Single positivity conditions for spinless fermions on a graph of five sites and eight bonds

The c are fermion operators, and n = c†c. There are N particles. Enclose the lowest eigenvalue E₀ of
  (a) H = 2n₁n₂ + 2n₁n₃ + 2n₂n₃ + 2n₂n₄ + 4n₂n₅ + 2n₃n₄ + 4n₃n₅ + 2n₄n₅ − (c†₁c₂ + c†₁c₃ + c†₂c₃ + c†₂c₄ + c†₂c₅ + c†₃c₄ + c†₃c₅ − c†₄c₅ + h.c.); N = 2
  (b) H = 8n₁n₂ + 8n₁n₃ + 6n₂n₃ + 6n₂n₄ + 6n₂n₅ + 6n₃n₄ + 6n₃n₅ + 6n₄n₅ − (c†₁c₂ + c†₁c₃ + c†₂c₃ + c†₂c₄ + c†₂c₅ + c†₃c₄ + c†₃c₅ − c†₄c₅ + h.c.); N = 2

Bounds are rounded outwards (lower ones down, upper ones up). Percentages come from the rounded numbers as printed.

(a) H is unchanged by complex conjugation and the site permutation (2 3). Average the ground state over the group that these generate, and write ≃ between operators that then have equal means. Then H ≃ −4c†₁c₂ − 2c†₂c₃ − 4c†₂c₄ − 4c†₂c₅ + 2c†₄c₅ + 4n₁n₂ + 2n₂n₃ + 4n₂n₄ + 8n₂n₅ + 2n₄n₅. The aim is to write this as a constant plus positive multiples of operators P with ⟨P⟩ ≥ 0. Below, |A|² is A†A. The standard conditions D, Q and G are A†A for A made of cc, c†c† and c†c, while T1 and T2 are A†A + AA† for ccc and c†cc.

With inequalities on single sites and bonds, the operators are
  P₁ = 2 − Σn ≃ 2 − n₁ − 2n₂ − n₄ − n₅ (mean 0)
  P₂ = n₁n₂ (D)
  P₃ = |n₁(1 − n₂) − c†₁c₂|² = n₁ + n₂ − 2n₁n₂ − (c†₁c₂ + h.c.) ≃ n₁ + n₂ − 2c†₁c₂ − 2n₁n₂
  P₄ = |2n₁(1 − n₂) − c†₁c₂|² = 4n₁ + n₂ − 5n₁n₂ − (2c†₁c₂ + h.c.) ≃ 4n₁ + n₂ − 4c†₁c₂ − 5n₁n₂
  P₅ = n₂n₃ (D)
  P₆ = (1 − n₂)(1 − n₃) = 1 − n₂ − n₃ + n₂n₃ ≃ 1 − 2n₂ + n₂n₃ (Q)
  P₇ = |n₂(1 − n₃) − c†₂c₃|² = n₂ + n₃ − 2n₂n₃ − (c†₂c₃ + h.c.) ≃ 2n₂ − 2c†₂c₃ − 2n₂n₃
  P₈ = n₂n₄ (D)
  P₉ = |n₂(1 − n₄) − c†₂c₄|² = n₂ + n₄ − 2n₂n₄ − (c†₂c₄ + h.c.) ≃ n₂ + n₄ − 2c†₂c₄ − 2n₂n₄
  P₁₀ = n₂n₅ (D)
  P₁₁ = |n₂(1 − n₅) − c†₂c₅|² = n₂ + n₅ − 2n₂n₅ − (c†₂c₅ + h.c.) ≃ n₂ + n₅ − 2c†₂c₅ − 2n₂n₅
  P₁₂ = n₄n₅ (D)
  P₁₃ = |n₄(1 − n₅) + c†₄c₅|² = n₄ + n₅ − 2n₄n₅ + (c†₄c₅ + h.c.) ≃ n₄ + n₅ + 2c†₄c₅ − 2n₄n₅
Then 4H ≃ 12P₁ + 34P₂ + 4P₃ + 2P₄ + 13P₅ + 3P₆ + 4P₇ + 32P₈ + 8P₉ + 48P₁₀ + 8P₁₁ + 16P₁₂ + 4P₁₃ − 27, so E₀ ≥ −27/4 = −6.75.

Allowing triangles and tetrahedra too, the new operators are
  P₁₄ = Σn − 2 ≃ −2 + n₁ + 2n₂ + n₄ + n₅ (mean 0)
  P₁₅ = |c†₁ + c†₂ + c†₃|² = 3 − n₁ − n₂ − n₃ − (c†₁c₂ + c†₁c₃ + c†₂c₃ + h.c.) ≃ 3 − n₁ − 2n₂ − 4c†₁c₂ − 2c†₂c₃
  P₁₆ = |c₂ + c₃ − c₄ − c₅|² = n₂ + n₃ + n₄ + n₅ + (c†₂c₃ − c†₂c₄ − c†₂c₅ − c†₃c₄ − c†₃c₅ + c†₄c₅ + h.c.) ≃ 2n₂ + n₄ + n₅ + 2c†₂c₃ − 4c†₂c₄ − 4c†₂c₅ + 2c†₄c₅
  P₁₇ = (n₂ + n₃ + n₄ + n₅ − 1)(n₂ + n₃ + n₄ + n₅ − 2) = 2 − 2n₂ − 2n₃ − 2n₄ − 2n₅ + 2n₂n₃ + 2n₂n₄ + 2n₂n₅ + 2n₃n₄ + 2n₃n₅ + 2n₄n₅ ≃ 2 − 4n₂ − 2n₄ − 2n₅ + 2n₂n₃ + 4n₂n₄ + 4n₂n₅ + 2n₄n₅ (consecutive integers)
Then H ≃ 4P₂ + 2P₅ + P₇ + 4P₁₀ + P₁₄ + P₁₅ + P₁₆ + P₁₇ − 3, so E₀ ≥ −3.

For an upper bound, take the state (unnormalized; a ket lists its sites' occupations, and its own creation operators stand in the order of those sites):
  5|10010⟩ − 4|10001⟩ + 3|01010⟩ − 2|01001⟩ + 3|00110⟩ − 2|00101⟩ − 2|00011⟩ on sites 1, 2, 3, 4 and 5, with ⟨c†₁c₂⟩ = ⟨c†₁c₃⟩ = 23/71, ⟨c†₂c₃⟩ = 13/71, ⟨c†₂c₄⟩ = ⟨c†₃c₄⟩ = ⟨n₂n₅⟩ = ⟨n₃n₅⟩ = ⟨n₄n₅⟩ = 4/71, ⟨c†₂c₅⟩ = ⟨c†₃c₅⟩ = 6/71, ⟨c†₄c₅⟩ = −32/71, ⟨n₁n₂⟩ = ⟨n₁n₃⟩ = ⟨n₂n₃⟩ = 0, ⟨n₂n₄⟩ = ⟨n₃n₄⟩ = 9/71
This gives −4·(23/71) − 2·(13/71) − 4·(4/71) − 4·(6/71) + 2·(−32/71) = −222/71 from the hopping and 4·(9/71) + 10·(4/71) = 76/71 from the interaction. So ⟨H⟩ = −146/71 ≤ −2.0563.

Hence −3 ≤ E₀ ≤ −2.0563, a gap of 30% of the energy that the trial state gains by hopping (3.127). Numerically (uncertified) E₀ ≈ −2.0816, so the lower bound has 97% of the slack.

(b) H is unchanged by complex conjugation and the site permutations (2 3) and (4 5). Average the ground state over the group that these generate, and write ≃ between operators that then have equal means. Then H ≃ −4c†₁c₂ − 2c†₂c₃ − 8c†₂c₄ + 2c†₄c₅ + 16n₁n₂ + 6n₂n₃ + 24n₂n₄ + 6n₄n₅.

With inequalities on single sites and bonds, the operators are
  P₁ = 2 − Σn ≃ 2 − n₁ − 2n₂ − 2n₄ (mean 0)
  P₂ = n₁n₂ (D)
  P₃ = |n₁(1 − n₂) − c†₁c₂|² = n₁ + n₂ − 2n₁n₂ − (c†₁c₂ + h.c.) ≃ n₁ + n₂ − 2c†₁c₂ − 2n₁n₂
  P₄ = |2n₁(1 − n₂) − c†₁c₂|² = 4n₁ + n₂ − 5n₁n₂ − (2c†₁c₂ + h.c.) ≃ 4n₁ + n₂ − 4c†₁c₂ − 5n₁n₂
  P₅ = n₂n₃ (D)
  P₆ = (1 − n₂)(1 − n₃) = 1 − n₂ − n₃ + n₂n₃ ≃ 1 − 2n₂ + n₂n₃ (Q)
  P₇ = |n₂(1 − n₃) − c†₂c₃|² = n₂ + n₃ − 2n₂n₃ − (c†₂c₃ + h.c.) ≃ 2n₂ − 2c†₂c₃ − 2n₂n₃
  P₈ = n₂n₄ (D)
  P₉ = |n₂(1 − n₄) − c†₂c₄|² = n₂ + n₄ − 2n₂n₄ − (c†₂c₄ + h.c.) ≃ n₂ + n₄ − 2c†₂c₄ − 2n₂n₄
  P₁₀ = n₄n₅ (D)
  P₁₁ = |n₄(1 − n₅) + c†₄c₅|² = n₄ + n₅ − 2n₄n₅ + (c†₄c₅ + h.c.) ≃ 2n₄ + 2c†₄c₅ − 2n₄n₅
Then 4H ≃ 12P₁ + 82P₂ + 4P₃ + 2P₄ + 29P₅ + 3P₆ + 4P₇ + 128P₈ + 16P₉ + 32P₁₀ + 4P₁₁ − 27, so E₀ ≥ −27/4 = −6.75.

Allowing triangles and tetrahedra too, the new operators are
  P₁₂ = Σn − 2 ≃ −2 + n₁ + 2n₂ + 2n₄ (mean 0)
  P₁₃ = |c₁ − c₂ − 2c₃|² = n₁ + n₂ + 4n₃ − (c†₁c₂ + 2c†₁c₃ − 2c†₂c₃ + h.c.) ≃ n₁ + 5n₂ − 6c†₁c₂ + 4c†₂c₃
  P₁₄ = |c₁ − 2c₂ − 2c₃|² = n₁ + 4n₂ + 4n₃ − (2c†₁c₂ + 2c†₁c₃ − 4c†₂c₃ + h.c.) ≃ n₁ + 8n₂ − 8c†₁c₂ + 8c†₂c₃
  P₁₅ = n₁n₂n₃ + (1 − n₁)(1 − n₂)(1 − n₃) = 1 − n₁ − n₂ − n₃ + n₁n₂ + n₁n₃ + n₂n₃ ≃ 1 − n₁ − 2n₂ + 2n₁n₂ + n₂n₃ (T1)
  P₁₆ = |c₂ + c₃ − c₄ − c₅|² = n₂ + n₃ + n₄ + n₅ + (c†₂c₃ − c†₂c₄ − c†₂c₅ − c†₃c₄ − c†₃c₅ + c†₄c₅ + h.c.) ≃ 2n₂ + 2n₄ + 2c†₂c₃ − 8c†₂c₄ + 2c†₄c₅
  P₁₇ = (n₂ + n₃ + n₄ + n₅ − 1)(n₂ + n₃ + n₄ + n₅ − 2) = 2 − 2n₂ − 2n₃ − 2n₄ − 2n₅ + 2n₂n₃ + 2n₂n₄ + 2n₂n₅ + 2n₃n₄ + 2n₃n₅ + 2n₄n₅ ≃ 2 − 4n₂ − 4n₄ + 2n₂n₃ + 8n₂n₄ + 2n₄n₅ (consecutive integers)
Then 7H ≃ 34P₂ + 13P₅ + 26P₇ + 35P₁₂ + 2P₁₃ + 2P₁₄ + 39P₁₅ + 7P₁₆ + 21P₁₇ − 11, so E₀ ≥ −11/7 ≥ −1.5715.

For an upper bound, take the state:
  5|10010⟩ − 5|10001⟩ + |01010⟩ − |01001⟩ + |00110⟩ − |00101⟩ − |00011⟩ on sites 1, 2, 3, 4 and 5, with ⟨c†₁c₂⟩ = ⟨c†₁c₃⟩ = 2/11, ⟨c†₂c₃⟩ = 2/55, ⟨c†₂c₄⟩ = ⟨c†₂c₅⟩ = ⟨c†₃c₄⟩ = ⟨c†₃c₅⟩ = ⟨n₂n₄⟩ = ⟨n₂n₅⟩ = ⟨n₃n₄⟩ = ⟨n₃n₅⟩ = ⟨n₄n₅⟩ = 1/55, ⟨c†₄c₅⟩ = −27/55, ⟨n₁n₂⟩ = ⟨n₁n₃⟩ = ⟨n₂n₃⟩ = 0
This gives −4·(2/11) − 2·(2/55) − 8·(1/55) + 2·(−27/55) = −106/55 from the hopping and 30·(1/55) = 6/11 from the interaction. So ⟨H⟩ = −76/55 ≤ −1.3818.

Hence −1.5715 ≤ E₀ ≤ −1.3818, a gap of 9.8% of the energy that the trial state gains by hopping (1.927). Numerically E₀ ≈ −1.4106, so the lower bound has 85% of the slack.